Weighted clusters for the transverse-field Ising ferromagnet on a bond-depleted square lattice, J = (−1, −1), h = 2

Spins 1/2 with Pauli matrices X, Y, Z sit on an infinite square lattice with 1/4 of its bonds removed. Its 2D cell has two sites (A, B), and A(1,0) is A shifted by (1,0) cells. Each cell's three bonds form two symmetry classes:
class 1, J₁ = −1: A–A(1,0) (making chains)
class 2, J₂ = −1: A–B, A–B(0,−1) (making chains)
H = Σ J ZᵢZⱼ − h Σ Xᵢ counts each bond once, with h = 2. Bound the ground-state energy per site, e.

Bounds are rounded outwards (lower ones down, upper ones up). Unless stated otherwise, gaps and percentages come from the printed numbers.

Let z₁, z₂ be the means of ⟨ZZ⟩ over each class and x(A), x(B) those of ⟨X⟩ over each letter's sites. Then e = −0.5 z₁ − z₂ − x(A) − x(B). A site's X term anticommutes with its half of its bonds, of norm 2 at an A site and 1 at a B site. Their squares add, so e ≥ −(1/2)√(2² + 2²) − (1/2)√(2² + 1²) ≥ −2.5323.

Any state bounds e from above. These repeat a unit along the given cell vectors, perhaps with commuting or disjoint gates on top, so that interval arithmetic can evaluate them on the infinite lattice.
optimized unit | repeated by | e ≤
two unentangled spins | (1,0) (0,1) | −2.2018
two spins with 3 commuting gates exp(−iθSᶻSᶻ), one a bond, in local axes | (1,0) (0,1) | −2.2299
one 16-site cluster | (3,1) (2,−2) | −2.2243
one 16-site cluster joined by four 4-site gates | (4,0) (0,2) | −2.2338

For Anderson's cluster bound, spread one cell's total couplings, −1 for z₁, −2 for z₂, −2 for x(A) and −2 for x(B), over the matching terms in a cluster, to make an operator W. Averaged over its symmetry copies, ⟨W⟩ = 2e in the ground state, so e ≥ λ/2 for its lowest eigenvalue λ. The weights can be tuned, and other terms added with weights that cancel over equivalent places, since neither changes that average. These are five of 38 clusters tried with tuned weights, each the best trade-off of bound and simplicity in its size range, except IV, picked as a weaker contrast:
I, B with its two neighbours and three further sites: B, A, A(0,1), B(0,−1), A(1,0), A(−1,0)
II, A with its four neighbours and two further sites: A, A(1,0), A(−1,0), B, B(0,−1), A(0,1), A(0,−1)
III, B with its two neighbours and eight further sites: B, A, A(0,1), B(0,1), B(0,−1), A(0,−1), A(0,2), A(1,0), A(−1,0), A(1,1), A(−1,1)
IV, A with its four neighbours and six further sites: A, A(1,0), A(−1,0), B, B(0,−1), A(0,1), A(0,−1), B(0,1), B(0,−2), A(0,2), A(0,−2)
V, A with its four neighbours and eight further sites: A, A(1,0), A(−1,0), B, B(0,−1), A(0,1), A(0,−1), A(2,0), A(−2,0), B(1,0), B(−1,0), B(1,−1), B(−1,−1)

The table has certified lower bounds on e, with the number of free weights in brackets. The gap is from a row's best bound to the best trial state's energy, relative to that energy's magnitude, 2.2338.
cluster | sites | bonds by class | equal weights | tuned weights | added pair terms | added three-site terms | gap | seconds
I | 6 | 2+3 | −2.3713 | −2.2845 (5) | −2.2818 (12) | −2.2818 (30) | 2.1% | 0.1
II | 7 | 2+4 | −2.3581 | −2.2738 (3) | −2.2737 (5) | −2.2737 (7) | 1.8% | 0.2
III | 11 | 4+6 | −2.3373 | −2.2614 (5) | −2.2559 (24) | −2.2557 (112) | 0.98% | 12
IV | 11 | 2+8 | −2.3830 | −2.2697 (7) | −2.2641 (31) | −2.2639 (149) | 1.3% | 44
V | 13 | 4+8 | −2.3494 | −2.2543 (7) | −2.2494 (31) | not run | 0.70% | 16
On V, tuned weights close 82% of the gap from −2.3494 and added pair terms 4.2%.

Number the sites of III from 1 to 11. Each row's terms share its weight evenly.
for | terms | equal weight | mean in a ground state of that W | tuned weight
z₁ | 2–8, 2–9, 3–10, 3–11 | −1 | 0.559 | −1
z₂ | 1–2, 1–3 | −2/3 | 0.506 | −1.2
z₂ | 2–5, 3–4 | −2/3 | 0.462 | −0.61
z₂ | 4–7, 5–6 | −2/3 | 0.422 | −0.19
x(A) | 2, 3 | −0.5 | 0.564 | −1.51
x(A) | 6, 7 | −0.5 | 0.876 | −0.04
x(A) | 8, 9, 10, 11 | −1 | 0.817 | −0.45
x(B) | 1 | −2/3 | 0.804 | −1.21
x(B) | 4, 5 | −4/3 | 0.837 | −0.79
Equal weights let x(A) be 0.564 on site 2 but 0.876 on the equivalent site 6. Tuning gives these two terms the weights −0.76 and −0.020, and both means become 0.727 in a mixture of the tuned W's lowest states. With these rounded weights, interval Cholesky factorization proves W ≥ −4.5228, so e ≥ −2.2614.

That optimum still tells apart operators that the lattice makes equivalent. Added terms equalize the sets (a), (b) and (c) in turn, each the best of up to four tried, using four of the 19 further free weights.
set | added terms | mean just before its turn | weight
(a) | Z₁Z₈, Z₁Z₉, Z₁Z₁₀, Z₁Z₁₁ | 0.343 | −0.14
(a) | Z₅Z₈, Z₅Z₉, Z₄Z₁₀, Z₄Z₁₁ | 0.387 | 0.14
(b) | Z₂Z₃ | 0.419 | −0.01
(b) | Z₃Z₇, Z₂Z₆ | 0.416 | −0.08
(b) | Z₈Z₁₀, Z₉Z₁₁ | 0.475 | 0.09
(c) | Z₂Z₁₀, Z₃Z₈, Z₃Z₉, Z₂Z₁₁ | 0.420 | −0.09
(c) | Z₆Z₈, Z₇Z₁₀, Z₆Z₉, Z₇Z₁₁ | 0.474 | 0.09
The nine earlier weights are now −1, −1.25, −0.62, −0.13, −1.67, −0.01, −0.32, −1.45, −0.55. With this rounding, W ≥ −4.5141, so e ≥ −2.2571, a gain of 0.0043. With unrounded weights, the three steps bring 48%, 25% and 27% of the gain. The table's −2.2559 comes from a separate certificate, with all 24 free weights tuned to seven decimals.

The best lower bound is the table's entry for V with added pair terms, whose certificate isn't printed. So −2.2494 ≤ e ≤ −2.2338, which is 0.0320 to 0.0476 below the unentangled state's −2.2018. Quantum Monte Carlo on 960 sites at temperature 1/10 gives an uncertified −2.2351 ± 0.0004, 92% of the way from the lower bound to the upper.
uncertified mean | optimum of cluster V | best trial state | difference × coefficient in e
z₁ | 0.5222 | 0.5785 | −0.0282
z₂ | 0.4421 | 0.4782 | −0.0361
x(A) | 0.7051 | 0.6521 | 0.0530
x(B) | 0.8411 | 0.8143 | 0.0268
The last column adds up to 0.0155, which differs from cluster V's gap of 0.0156 owing to rounding.

Retuning cluster III, without added terms, at other values of h gives these bounds, beside its uncertified means:
h | e ≥ | z₁ | z₂ | x(A) | x(B)
0.5 | −1.5468 | 0.98 | 0.96 | 0.13 | 0.25
1 | −1.6866 | 0.92 | 0.85 | 0.27 | 0.47
1.5 | −1.9207 | 0.78 | 0.67 | 0.47 | 0.67
2.5 | −2.6864 | 0.34 | 0.27 | 0.87 | 0.93
3 | −3.1466 | 0.25 | 0.20 | 0.92 | 0.96
4 | −4.1040 | 0.17 | 0.14 | 0.96 | 0.98
Used as a trial state at another h, the original ground state has energy e + (−0.5 x(A) − 0.5 x(B))(h − 2), which can't be below that row's bound. Since e ≤ −2.2338, h = 2.5 gives 0.5 x(A) + 0.5 x(B) ≤ (−2.6864 + 2.2338)/(−0.5) ≤ 0.906 and h = 1.5 gives 0.5 x(A) + 0.5 x(B) ≥ (−1.9207 + 2.2338)/0.5 ≥ 0.626.